NH₂⁸⁺ as a scalene triangle: a two-sided bound from Temple's inequality, with the next level bounded by Sturmians

An electron moves around these fixed nuclei, with positions (x, y, z) in bohr:
  1: charge 7 at (0, 0, 0)
  2: charge 1 at (−0.29, 0.1, 0)
  3: charge 1 at (−0.26, −0.13, 0)
E is the ground-state energy. In atomic units, without the constant repulsion between the nuclei, H = −∇²/2 + V, where V is the sum over the nuclei of −(charge)/(distance from the nucleus). Write Δ for ∇².
A variational calculation with many Gaussians gives E ≈ −31.099 (computed). It guides the search, but the proof does not rely on it. The task is to bound E from both sides, without a basis set. Proved bounds are rounded outwards at each step, and the window comes from the printed bounds.

Let E₁ be the next level among states that are even in z, as the lowest one is. On these states (H − E)(H − E₁) ≥ 0, as no level lies between. For a trial state with mean ⟨H⟩ < E₁ and variance σ² = ⟨H²⟩ − ⟨H⟩², that gives
  ⟨H⟩ − σ²/(E₁ − ⟨H⟩) ≤ E ≤ ⟨H⟩ (Temple's inequality).
E₁ may be replaced by a proved lower bound that is still above ⟨H⟩, but not by a variational estimate, which is too high. So first bound E₁ from below.

Let T = (k² − ∇²)/2. By the Birman–Schwinger principle, H has as many levels below −k²/2 as −kT⁻¹V has eigenvalues above k. For one nucleus of charge Z, that operator's eigenvalues are Z/n, and its eigenfunctions are the Sturmians of shell n, which are hydrogen-like orbitals that all have the exponent k. Keep the shells n ≤ N on each nucleus, and raise its other eigenvalues to Z/(N + 1). In the inner product ⟨f|T|g⟩, that gives
  −kT⁻¹V ≤ C + F,
where the number C is the sum of Z/(N + 1) over the nuclei, and F is the sum of Z(1/n − 1/(N + 1)) times the projection on each shell that is kept. F has finite rank, so its eigenvalues are those of a small matrix of the Sturmians' overlaps. These are polynomials times exponentials, such as (1 + kR) exp(−kR) for two 1s Sturmians a distance R apart. If C plus F's second largest eigenvalue on these states is at most k, then E₁ ≥ −k²/2. Each step tries one more shell on each group of nuclei, up to N = 3, and keeps the best if it gains enough. Here are the smallest such k, rounded up, as shells are added, where N is listed for the groups of nuclei {1}, {2} and {3}:
  N | size of the matrix | C | k | F's two largest eigenvalues | −k²/2, rounded down
  1, 1, 1 | 3 | 4.500 | 4.98 | 3.866, 0.474 | −12.5
One more step, not shown, raises the bound by less than 5% of its distance from the computed E, so it is not kept. At k = 4.98, the condition was verified in interval arithmetic, which proves E₁ ≥ −12.5.

Terms that are alike share a coefficient, and are written as sums:
  Σ is over all the nuclei
  Σ_A is over nucleus 1
  Σ_B is over nucleus 2
  Σ_K is over the pair (2, 3), 0.23 apart
  Σ_L is over the pair (1, 2), 0.31 apart
  Σ_M is over the pair (1, 3), 0.29 apart
  Σ_T is over the triple (1, 2, 3)
Inside a sum, a, b and d are the electron's distances from the first, second and third nucleus. So |∇a| = 1 and Δa = 2/a, and c = ∇a·∇b is the cosine of the angle between the directions to the two nuclei. Also r² = x² + y² + z².

Now take ψ = P, with P a combination of Slater-like functions, so that Hψ = VP − ΔP/2. The variance is the mean square of Hψ/ψ − ⟨H⟩, the deviation of the local energy. The tables of regions show where that is large, but do not steer the search. Each round scans a fixed list of functions, with exponents and constants sized from the variational calculation, skipping any that are nearly combinations of those in use. Of the candidates that do not raise ⟨H⟩ too far, it keeps the one that gives the least σ². The others shown are sampled afterwards, favouring a low σ² or ⟨H⟩ but leaving out near-ties with the one kept. These rounds are only computed, and the last state is then treated rigorously.

Using the computed E, draw an exponent at random near 0.9√(−2E), and round it. Start with equal orbitals on all the nuclei, P = Σ(exp(−6.8a)).
Then ⟨H⟩ ≈ −23.1 and σ² ≈ 540. Temple's correction is about 540/11 ≈ 49.

Round 1. The variance comes from these regions:
  region | probability | share of σ² | mean deviation there
  within 0.1 of nucleus 1 | 5% | 14% | −35
  within 0.1 of nucleus 2 | 5% | 36% | 39
  within 0.1 of nucleus 3 | 6% | 35% | 37
  in between | 67% | 14% | −3
  over 0.3 from every nucleus | 17% | 1% | −3.2
Some of the candidates have these Laplacians:
  f = Σ_K((a² − b²) exp(−10a)), Δf = Σ_K((−60a + 20b²/a + 100a² − 100b² + 40bc) exp(−10a)).
  f = Σ_B(a exp(−6.8a)), Δf = Σ_B((2/a − 27.2 + 46.24a) exp(−6.8a)).
  f = y² exp(−10√(0.03 + r²)), Δf = (2 + 100r²y²/(0.03 + r²) + 10r²y²/((0.03 + r²)√(0.03 + r²)) − 70y²/√(0.03 + r²)) exp(−10√(0.03 + r²)).
  f = Σ_K((a − b)² exp(−3.4a − 3.4b)), Δf = Σ_K((4(a − b)/a − 6.8(a − b)²/a − 4(a − b)/b − 6.8(a − b)²/b + 4(1 − c) + 23.12(1 + c)(a − b)²) exp(−3.4a − 3.4b)).
  f = Σ_A(exp(−6.8a)/(0.5 + a)), Δf = Σ_A((−13.6/(a(0.5 + a)) + 46.24/(0.5 + a) − 2/(a(0.5 + a)²) + 13.6/(0.5 + a)² + 2/(0.5 + a)³) exp(−6.8a)).
  f = Σ_A(exp(−6.8a)), Δf = Σ_A((46.24 − 13.6/a) exp(−6.8a)).
With the coefficients that minimize σ² for each of the 90 candidates, the results include:
  function | its coefficient | ⟨H⟩ | σ²
  Σ_K((a² − b²) exp(−10a)) | 8.2 | −23.71 | 428
  Σ_B(a exp(−6.8a)) | 8.8 | −22.18 | 229
  y² exp(−10√(0.03 + r²)) | 120 | −22.51 | 476
  Σ_K((a − b)² exp(−3.4a − 3.4b)) | −18 | −24.66 | 246
  Σ_A(exp(−6.8a)/(0.5 + a)) | 4.2 | −30.69 | 102
  Σ_A(exp(−6.8a)) | 41 | −30.88 | 8.70
Keep Σ_A(exp(−6.8a)). Rounded, P = Σ(exp(−6.8a)) + 40 Σ_A(exp(−6.8a)).
Then ⟨H⟩ ≈ −30.88 and σ² ≈ 8.7. Temple's correction is about 8.7/18 ≈ 0.48.

Round 2. The variance comes from these regions:
  region | probability | share of σ² | mean deviation there
  within 0.1 of nucleus 1 | 15% | 35% | −3.2
  within 0.1 of nucleus 2 | 1% | 2% | −3.9
  within 0.1 of nucleus 3 | 1% | 4% | −5
  in between | 66% | 35% | within ±0.05
  over 0.3 from every nucleus | 17% | 24% | 3.4
Some of the candidates have these Laplacians:
  f = Σ_K(b exp(−6.8a)), Δf = Σ_K((2/b − 13.6b/a + 46.24b − 13.6c) exp(−6.8a)).
  f = Σ_K(a exp(−6.8b)), Δf = Σ_K((2/a − 13.6a/b + 46.24a − 13.6c) exp(−6.8b)).
  f = Σ_A(a exp(−6.8a)), Δf = Σ_A((2/a − 27.2 + 46.24a) exp(−6.8a)).
  f = Σ_M(b exp(−6.8a)), Δf = Σ_M((2/b − 13.6b/a + 46.24b − 13.6c) exp(−6.8a)).
  f = Σ_A(a² exp(−6.8a)), Δf = Σ_A((6 − 40.8a + 46.24a²) exp(−6.8a)).
With the coefficients that minimize σ² for each of the 89 candidates, the results include:
  function | its coefficient | ⟨H⟩ | σ²
  Σ_K(b exp(−6.8a)) | −2.2 | −30.90 | 8.26
  Σ_K(a exp(−6.8b)) | −1.8 | −30.89 | 8.41
  Σ_A(a exp(−6.8a)) | −11 | −31.00 | 4.06
  Σ_M(b exp(−6.8a)) | −27 | −31.06 | 3.23
  Σ_A(a² exp(−6.8a)) | −34 | −31.01 | 5.34
Keep Σ_M(b exp(−6.8a)). Rounded, P = Σ(exp(−6.8a)) + 60 Σ_A(exp(−6.8a)) − 30 Σ_M(b exp(−6.8a)).
Then ⟨H⟩ ≈ −31.06 and σ² ≈ 3.3. Temple's correction is about 3.3/19 ≈ 0.17.

Round 3. The variance comes from these regions:
  region | probability | share of σ² | mean deviation there
  within 0.1 of nucleus 1 | 16% | 60% | −1.5
  within 0.1 of nucleus 2 | 1% | 7% | −5
  within 0.1 of nucleus 3 | 1% | 1% | 0.6
  in between | 68% | 27% | 0.2
  over 0.3 from every nucleus | 14% | 5% | 1.0
Some of the candidates have these Laplacians:
  f = Σ_A(a exp(−20a)), Δf = Σ_A((2/a − 80 + 400a) exp(−20a)).
  f = Σ_M(exp(−5.44a − 1.36b)), Δf = Σ_M((−10.88/a − 2.72/b + 1.8496(17 + 8c)) exp(−5.44a − 1.36b)).
  f = Σ_M((a² − b²) exp(−10a)), Δf = Σ_M((−60a + 20b²/a + 100a² − 100b² + 40bc) exp(−10a)).
  f = Σ_K(b² exp(−6.8a)), Δf = Σ_K((6 − 13.6b²/a + 46.24b² − 27.2bc) exp(−6.8a)).
With the coefficients that minimize σ² for each of the 88 candidates, the results include:
  function | its coefficient | ⟨H⟩ | σ²
  Σ_A(a exp(−20a)) | −13 | −31.059 | 2.43
  Σ_M(exp(−5.44a − 1.36b)) | −7.9 | −31.082 | 1.21
  Σ_M((a² − b²) exp(−10a)) | −32 | −31.079 | 1.15
  Σ_A(a exp(−6.8a)) | −9.1 | −31.082 | 1.06
  Σ_K(b² exp(−6.8a)) | −3.2 | −31.061 | 3.17
Keep Σ_A(a exp(−6.8a)). Rounded, P = Σ(exp(−6.8a)) + 43 Σ_A(exp(−6.8a)) − 15 Σ_M(b exp(−6.8a)) − 9 Σ_A(a exp(−6.8a)).
Then ⟨H⟩ ≈ −31.081 and σ² ≈ 1.1. Temple's correction is about 1.1/19 ≈ 0.058.

Round 4. The variance comes from these regions:
  region | probability | share of σ² | mean deviation there
  within 0.1 of nucleus 1 | 17% | 11% | 0.2
  within 0.1 of nucleus 2 | 1% | 14% | −3.2
  within 0.1 of nucleus 3 | 1% | 8% | within ±0.05
  in between | 68% | 60% | −0.1
  over 0.3 from every nucleus | 13% | 7% | 0.6
Some of the candidates have these Laplacians:
  f = Σ_L(exp(−5.44a − 1.36b)), Δf = Σ_L((−10.88/a − 2.72/b + 1.8496(17 + 8c)) exp(−5.44a − 1.36b)).
  f = x² exp(−10√(0.03 + r²)), Δf = (2 + 100r²x²/(0.03 + r²) + 10r²x²/((0.03 + r²)√(0.03 + r²)) − 70x²/√(0.03 + r²)) exp(−10√(0.03 + r²)).
  f = Σ_M(exp(−6.8b)/(0.2 + a)), Δf = Σ_M((−13.6/(b(0.2 + a)) + 46.24/(0.2 + a) − 2/(a(0.2 + a)²) + 13.6c/(0.2 + a)² + 2/(0.2 + a)³) exp(−6.8b)).
With the coefficients that minimize σ² for each of the 87 candidates, the results include:
  function | its coefficient | ⟨H⟩ | σ²
  Σ_T(exp(−2.3a − 2.3b − 2.3d)) | 25 | −31.092 | 0.372
  Σ_L(exp(−5.44a − 1.36b)) | 10 | −31.096 | 0.349
  x² exp(−10√(0.03 + r²)) | 43 | −31.082 | 0.978
  Σ_M(exp(−6.8b)/(0.2 + a)) | −0.12 | −31.083 | 1.01
Keep Σ_L(exp(−5.44a − 1.36b)). Rounded, P = Σ(exp(−6.8a)) + 44 Σ_A(exp(−6.8a)) − 13 Σ_M(b exp(−6.8a)) − 20 Σ_A(a exp(−6.8a)) + 10 Σ_L(exp(−5.44a − 1.36b)).
Then ⟨H⟩ ≈ −31.096 and σ² ≈ 0.35. Temple's correction is about 0.35/19 ≈ 0.018.
One more round finds a smaller σ², but it is below the search's preset floor on σ², so that state is not kept, and the search stops.

For the last state kept, integration with interval arithmetic on boxes, with separate bounds at the nuclei and far away, gives −31.0977 ≤ ⟨H⟩ ≤ −31.0945 and σ² ≤ 0.356. Temple's correction is at most 0.356/18.5 ≤ 0.0193, which proves −31.1170 ≤ E ≤ −31.0945, a window of 0.023.